Is the CCSD density matrix that of any state? H₂CNPH₂ with C–N at 1.8 Å, (8e, 8o)

The model geometry is C1, with these bond lengths in Å: C–N 1.26; P–N 1.72; C–H1 1.10; C–H2 1.10; P–H3 1.42; P–H4 1.44. Angles: P–N–C 124°, H1–C–N 125°, H2–C–N 119°, H3–P–N 97°, H4–P–N 102°. Dihedrals: P–N–C–H1 −6°, H2–C–N–P 175°, H3–P–N–C 128°, H4–P–N–C 32°. From there C–N is set to 1.8 Å, the pieces moving rigidly. H is the Coulomb Hamiltonian of 8 electrons in the 8 natural orbitals of a singlet CASSCF/def2-SVP solution, with 12 inner orbitals kept full. This finite model is defined by its integrals in double precision, and its lower bounds say nothing about the continuum.

Orbitals (main atomic weights):
1: σ(P–H3); P 3p 46%, H3 1s 42%
2: σ(P–N); N 2p 54%, P 3p 32%
3: σ(C–N); N 2p 51%, C 2p 33%
4: π(C–N); N 2p 51%, C 2p 46%
5: π*(C–N); C 2p 53%, N 2p 44%
6: σ*(C–N); C 2p 36%, N 2p 36%
7: σ*(P–N); P 3p 41%, N 2p 27%, non-valence 10%
8: σ*(P–H3); H3 1s 45%, P 3p 44%

The determinant Φ with occupations |22220000⟩ lies at −434.9612 hartree. E is H's lowest singlet eigenvalue, in millihartree (mEh) from there, and −E will be called the correlation energy. Which positivity conditions do the CCSD moments break, and does that take the CCSD energy below E?

Energy bounds are rounded outwards (lower ones down, upper ones up), and the Hartree–Fock, MP2, CCSD and CCSD(T) energies towards E. The bounds' gaps, and the percentages that follow, come from the printed numbers.

⟨H⟩ is linear in the one- and two-electron density matrices (the moments), so its minimum under conditions that every state obeys is a lower bound, here certified in interval arithmetic. The minimizing moments are called the optimum. With annihilators a, occupations n = a†a and their total N, ⟨B†B⟩ ≥ 0 for any linear combination B of monomials aa (D), a†a† (Q) or a†a (G). For aaa (T1) or a†aa (T2), the three-electron terms cancel in ⟨B†B + BB†⟩ ≥ 0. The moments are spin-invariant, and obey the sum rules ⟨X(N − 8)⟩ = ⟨XS_z⟩ = 0 for X = 1 or a†a.

Full CI (1,764 singlet functions) gives a state Ψ with the leading weights |22220000⟩ 0.801, |22202000⟩ 0.118, |22111100⟩ 0.028, |22020200⟩ 0.017, |22002200⟩ 0.0067, |20220020⟩ 0.0057. Ψ proves E ≤ −182.964 and is numerically exact, so a lower bound's gap to that is its own slack. MP2, CCSD (iterated from the CISD amplitudes) and CCSD(T) are floating-point values for the same H, on the restricted Hartree–Fock solution that Φ relaxes to. Its HOMO–LUMO gap is 0.39 hartree. In mEh from Φ, it lies at −0.806, MP2 at −158.985, CCSD at −178.810 and CCSD(T) at −180.042.

The CCSD moments are symmetrized matrix elements between its left (Λ) and right states. They obey the sum rules and give its energy, but since the two states differ, squares need not be positive. Like the optima, they are uncertified. In this selection, n with no arrow counts both spins, and S is an orbital's spin.
rounded mean of | Ψ | CCSD | DQG+T1+T2 | DQG
n₁ | 1.979 | 1.979 | 1.978 | 1.975
n₂ | 1.972 | 1.973 | 1.971 | 1.966
n₃ | 1.917 | 1.923 | 1.913 | 1.907
n₄ | 1.709 | 1.716 | 1.712 | 1.697
n₅ | 0.291 | 0.283 | 0.288 | 0.303
n₆ | 0.085 | 0.079 | 0.089 | 0.095
n₇ | 0.027 | 0.026 | 0.027 | 0.034
n₈ | 0.021 | 0.021 | 0.022 | 0.024
a†₅↑a†₅↓a₄↓a₄↑ | −0.326 | −0.325 | −0.324 | −0.338
a†₆↑a†₆↓a₃↓a₃↑ | −0.149 | −0.146 | −0.152 | −0.167
a†₇↑a†₇↓a₂↓a₂↑ | −0.084 | −0.084 | −0.085 | −0.096
S₃·S₄ | −0.019 | −0.021 | −0.020 | −0.020
S₅·S₆ | −0.019 | −0.021 | −0.019 | −0.020

An eigenvalue is the least value of a condition's mean square over B with coefficients of norm 1. For the CCSD moments:
condition | eigenvalue | its operator B
D | −0.0015 | 0.69 a₅↓a₅↑ − 0.66 a₆↓a₆↑ + 0.25 a₄↓a₄↑ + …
Q | −0.0015 | 0.72 a†₃↑a†₃↓ − 0.63 a†₄↑a†₄↓ − 0.23 a†₅↑a†₅↓ + 0.10 a†₆↑a†₆↓ + …
G | −0.0020 | 0.56 a†₃↑a₆↑ + 0.56 a†₃↓a₆↓ − 0.37 a†₄↑a₅↑ − 0.37 a†₄↓a₅↓ − 0.17 a†₂↑a₇↑ + …
T1 | −0.00038 | 0.58 a₆↑a₅↓a₄↑ − 0.57 a₅↓a₅↑a₃↑ − 0.38 a₆↑a₅↑a₄↓ − 0.20 a₆↓a₅↑a₄↑ + 0.16 a₆↓a₆↑a₃↑ + …
T2 | −0.0040 | 0.47 n₅↓a₄↑ − 0.44 a†₄↓a₅↓a₅↑ + 0.44 n₅↑a₄↑ − 0.33 n₄↓a₄↑ + 0.23 a†₆↑a₅↑a₃↑ + …

CCSD violates D, for example on orbitals 4 [π(C–N)] and 5 [π*(C–N)]. Take B₁ = a₄↓a₄↑ and B₂ = a₅↓a₅↑.
rounded mean of | Ψ | CCSD
B₁†B₁ = n₄↑n₄↓ | 0.8380 | 0.8415
B₂†B₂ = n₅↑n₅↓ | 0.1289 | 0.1248
B₁†B₂ = a†₄↑a†₄↓a₅↓a₅↑ | −0.3259 | −0.3252
In the last column the cross term's size exceeds the Cauchy–Schwarz limit √(0.8415×0.1248) = 0.3241. For B = 2B₁ + 5B₂, ⟨B†B⟩ = 4×0.8415 + 25×0.1248 − 20×0.3252 = −0.0180, against 0.0565 in Ψ.

CCSD violates Q, for example on orbitals 3 [σ(C–N)] and 6 [σ*(C–N)]. Take B₁ = a†₆↑a†₆↓ and B₂ = a†₃↑a†₃↓.
rounded mean of | Ψ | CCSD
B₁†B₁ = (1−n₆↑)(1−n₆↓) = 1 − n₆↑ − n₆↓ + n₆↑n₆↓ | 0.9407 | 0.9437
B₂†B₂ = (1−n₃↑)(1−n₃↓) = 1 − n₃↑ − n₃↓ + n₃↑n₃↓ | 0.0249 | 0.0218
B₁†B₂ = a₆↓a₆↑a†₃↑a†₃↓ = a†₃↑a†₃↓a₆↓a₆↑ | −0.1486 | −0.1458
In the last column the cross term's size exceeds the Cauchy–Schwarz limit √(0.9437×0.0218) = 0.1434. For B = B₁ + 6B₂, ⟨B†B⟩ = 0.9437 + 36×0.0218 − 12×0.1458 = −0.0211, against 0.0539 in Ψ.

CCSD violates G, for example on orbitals 3 [σ(C–N)], 4 [π(C–N)], 5 [π*(C–N)] and 6 [σ*(C–N)]. Take B₁ = a†₆↑a₃↓, B₂ = a†₄↑a₅↓ and B₃ = a†₃↑a₆↓.
rounded mean of | Ψ | CCSD
B₁†B₁ = n₃↓(1−n₆↑) = n₃↓ − n₃↓n₆↑ | 0.9455 | 0.9497
B₂†B₂ = (1−n₄↑)n₅↓ = n₅↓ − n₄↑n₅↓ | 0.1337 | 0.1310
B₃†B₃ = (1−n₃↑)n₆↓ = n₆↓ − n₃↑n₆↓ | 0.0294 | 0.0276
B₁†B₂ = a†₃↓a₆↑a†₄↑a₅↓ = −a†₃↓a†₄↑a₆↑a₅↓ | 0.0665 | 0.0718
B₁†B₃ = a†₃↓a₆↑a†₃↑a₆↓ = −a†₃↑a†₃↓a₆↓a₆↑ | 0.1486 | 0.1458
B₂†B₃ = a†₅↓a₄↑a†₃↑a₆↓ = −a†₃↑a†₅↓a₆↓a₄↑ | 0.0325 | 0.0383
For B = B₁ + 2B₂ − 8B₃, the last column gives ⟨B†B⟩ = 0.9497 + 4×0.1310 + 64×0.0276 + 4×0.0718 − 16×0.1458 − 32×0.0383 = −0.0311, against 0.2103 in Ψ.

The lower bounds L are:
conditions | L | gap over −E | seconds
DQ | −1174.763 | 542% | 0.5
DQG | −197.795 | 8.1% | 0.7
DQG+T1 | −188.415 | 3.0% | 1.6
DQG+T1+T2 | −184.240 | 0.70% | 19
Each comes with an identity ⟨H⟩ − L = a sum of squares, which holds for any moments that obey the sum rules. Split by condition, the certificates found give, in mEh:
certificate | moments | D | Q | G | T1 | T2 | rounding | ⟨H⟩ − L
DQ | Ψ | 486.881 | 504.917 | – | – | – | 0.001 | 991.799
DQ | CCSD | 489.595 | 506.359 | – | – | – | −0.001 | 995.953
DQG | Ψ | 1.510 | 1.318 | 12.001 | – | – | 0.002 | 14.831
DQG | CCSD | 1.294 | 1.278 | 16.412 | – | – | 0.001 | 18.985
DQG+T1 | Ψ | 0.318 | 0.733 | 2.341 | 2.058 | – | 0.001 | 5.451
DQG+T1 | CCSD | −0.044 | −0.188 | 7.739 | 2.098 | – | 0.000 | 9.605
DQG+T1+T2 | Ψ | 0.002 | 0.010 | 0.597 | 0.001 | 0.665 | 0.001 | 1.276
DQG+T1+T2 | CCSD | 0.006 | 0.019 | 3.194 | 0.001 | 2.210 | 0.000 | 5.430

CCSD is at least 4.154 mEh above E (about 2.3% of −E), although no state has its moments. CCSD(T) is at least 2.922 mEh above E (about 1.6% of −E). MP2 is at least 23.979 mEh above E (about 13% of −E).